Bazley's matrices for the lowest Dᵉ state of two particles of masses 3 and 1 around a charge 2

In the continuum, with a fixed nucleus, in units of 1/2 bohr and 4 hartree,
H = p₁²/6 + p₂²/2 − 1/r₁ − 1/r₂ + 1/(2r₁₂).
Bound E, the bottom of the spectrum with L = 2 and even parity.

Final and intermediate bounds are rounded outwards (lower ones down, upper ones up), with their coefficients rounded in the safe direction. Gaps come from the printed bounds.

1. No repulsion. The lowest Dᵉ levels Eₖ are −14/9 (1s3d), −49/32 (1s4d), −38/25 (1s5d) and −109/72 (1s6d), with the continuum at −3/2, so E ≥ −1.55556. The radial functions, before normalizing, are
1s of particle 1: e^(−3r); 3d of particle 2: r²e^(−r/3); 4d of particle 2: (12r² − r³)e^(−r/4); 5d of particle 2: (525r² − 70r³ + 2r⁴)e^(−r/5).

2. The matrix B of r₁₂. With x < y the two radii, r₁₂'s Legendre series contains (x²/(3y) + y)P₀. Call the radial integrals Dₖ. For example, particle 1's 1s cloud, spherically averaged, lies at a mean distance r + 1/(9r) − (1/(9r) + 1/6)e^(−6r) from a point at radius r.
B₁₁ = D₀ ≈ 10.5123
B₁₂ = D₀ ≈ −3.38031
B₂₂ = D₀ ≈ 21.0069
B₁₃ = D₀ ≈ −1.32573
B₂₃ = D₀ ≈ −6.17343
B₃₃ = D₀ ≈ 34.5044

3. Projecting the repulsion. On any span of these states, 1/(2r₁₂) ≥ B⁻¹/2 by Cauchy–Schwarz, while states outside it keep at least the next bare level. With 1s3d alone, B₁₁ ≤ 10.513 gives E ≥ min(−14/9 + 1/(2·10.513), −49/32) = −1.53125.
For more states, let M = 2B + diag(1/(Eₖ − e)). By Sylvester's law of inertia, the projected operator has as many levels below e as there are Eₖ < e, less the number of M's negative pivots. Each M below comes from the rounded B, and its pivots have the same signs with the exact B.
With 1s4d added, at e = −1.52, above two bare levels, M ≈ [−7.1004, −6.76062; −6.76062, −46.8751] has pivots −7.10, −40.4. So E ≥ −1.52, where the unprojected 1s5d stops it.
With 1s5d added, at e = −1.51393, above three bare levels, M ≈ [−2.9991, −6.76062, −2.65146; −6.76062, −15.7229, −12.34686; −2.65146, −12.34686, −95.7358] has pivots −3.00, −0.48, −9.38. So E ≥ −1.51393.

4. A trial state. Couple the orbitals e^(−17r) (s) and r²e^(−r) (d), which have ⟨p²⟩ = 289 and 1, and ⟨1/r⟩ = 17 and 1/3.
The first has the potential 1/r − (1/r + 17)e^(−34r), which over the second's radial density (8r⁶/45)e^(−2r) gives F⁰ ≈ 1/3 − 0.0000000098 − 0.000000028 ≈ 0.333333.
Multiplying the exponents by t gives ⟨H⟩ ≤ 48.66667t² − 17.16666t, whose minimum at t ≈ 0.1764 proves E ≤ −1.51384.

Result: −1.51393 ≤ E ≤ −1.51384. Relative to the trial energy's rise above step 1, 0.04172, the gaps are 41.7% (one state), 14.8% (two states) and 0.22% (three states). Removing the outer particle within this sector takes between 0.05536 and 0.05572 hartrees.

Second case. With a fixed nucleus, in units of 1/3 bohr and 9 hartree,
H = p₁²/6 + p₂²/2 − 1/r₁ − 1/r₂ + 1/(3r₁₂).

1. No repulsion. As in the last case.

2. The matrix B of r₁₂. As in the last case.

3. Projecting the repulsion. On any span of these states, 1/(3r₁₂) ≥ B⁻¹/3 by Cauchy–Schwarz, while states outside it keep at least the next bare level. With 1s3d alone, B₁₁ ≤ 10.513 gives E ≥ min(−14/9 + 1/(3·10.513), −49/32) = −1.53125.
For more states, let M = 3B + diag(1/(Eₖ − e)).
With 1s4d added, at e = −1.52491, above two bare levels, M ≈ [−1.0943, −10.14093; −10.14093, −94.7080] has pivots −1.09, −0.73. So E ≥ −1.52491.
With 1s5d added, at e = −1.52490, above two bare levels, M ≈ [−1.0836, −10.14093, −3.97719; −10.14093, −94.4596, −18.52029; −3.97719, −18.52029, 307.5948] has pivots −1.08, 0.44, −464. So E ≥ −1.52490.
Likewise, at e = −1.51401, above three bare levels, M ≈ [7.4669, −10.14093, −3.97719; −10.14093, 5.0161, −18.52029; −3.97719, −18.52029, −63.4317] has pivots 7.47, −8.76, −0.20, so the second Dᵉ level is at least −1.51401.

4. A trial state. Couple the orbitals e^(−13r) (s) and r²e^(−r) (d), which have ⟨p²⟩ = 169 and 1, and ⟨1/r⟩ = 13 and 1/3.
The first has the potential 1/r − (1/r + 13)e^(−26r), which over the second's radial density (8r⁶/45)e^(−2r) gives F⁰ ≈ 1/3 − 0.000000044 − 0.00000012 ≈ 0.333333.
Multiplying the exponents by t gives ⟨H⟩ ≤ 28.66667t² − 13.22222t, whose minimum at t ≈ 0.2306 proves E ≤ −1.52465.

Result: −1.5249 ≤ E ≤ −1.52465. Relative to the trial energy's rise above step 1, 0.03091, the gaps are 21.4% (one state), 0.84% (two states) and 0.81% (three states). Removing the outer particle within this sector takes between 0.2218 and 0.2241 hartrees.

Third case. With a fixed nucleus, in units of 1/4 bohr and 16 hartree,
H = p₁²/6 + p₂²/2 − 1/r₁ − 1/r₂ + 1/(4r₁₂).

1. No repulsion. As in the last case.

2. The matrix B of r₁₂. As in the last case.

3. Projecting the repulsion. On any span of these states, 1/(4r₁₂) ≥ B⁻¹/4 by Cauchy–Schwarz, while states outside it keep at least the next bare level. With 1s3d alone, B₁₁ ≤ 10.513 gives E ≥ min(−14/9 + 1/(4·10.513), −49/32) ≥ −1.53178.
For more states, let M = 4B + diag(1/(Eₖ − e)).
With 1s4d added, at e = −1.53173, above one bare level, M ≈ [0.0775, −13.52124; −13.52124, 2167.3609] has pivots 0.078, −192. So E ≥ −1.53173.
With 1s5d added, at e = −1.53167, above one bare level, M ≈ [0.1829, −13.52124, −5.30292; −13.52124, 2464.9800, −24.69372; −5.30292, −24.69372, 223.7074] has pivots 0.18, 1465, −48.5. So E ≥ −1.53167.
Likewise, at e = −1.51789, above three bare levels, M ≈ [15.4997, −13.52124, −5.30292; −13.52124, 9.1773, −24.69372; −5.30292, −24.69372, −335.9160] has pivots 15.5, −2.62, −9.37, so the second Dᵉ level is at least −1.51789.

4. A trial state. Couple the orbitals e^(−12r) (s) and r²e^(−r) (d), which have ⟨p²⟩ = 144 and 1, and ⟨1/r⟩ = 12 and 1/3.
The first has the potential 1/r − (1/r + 12)e^(−24r), which over the second's radial density (8r⁶/45)e^(−2r) gives F⁰ ≈ 1/3 − 0.000000069 − 0.00000019 ≈ 0.333333.
Multiplying the exponents by t gives ⟨H⟩ ≤ 24.5t² − 12.25000t, whose minimum at t ≈ 0.2500 proves E ≤ −1.53125.

Result: −1.53167 ≤ E ≤ −1.53125. Relative to the trial energy's rise above step 1, 0.02431, the gaps are 2.2% (one state), 2.0% (two states) and 1.7% (three states). Removing the outer particle within this sector takes between 0.5 and 0.5068 hartrees.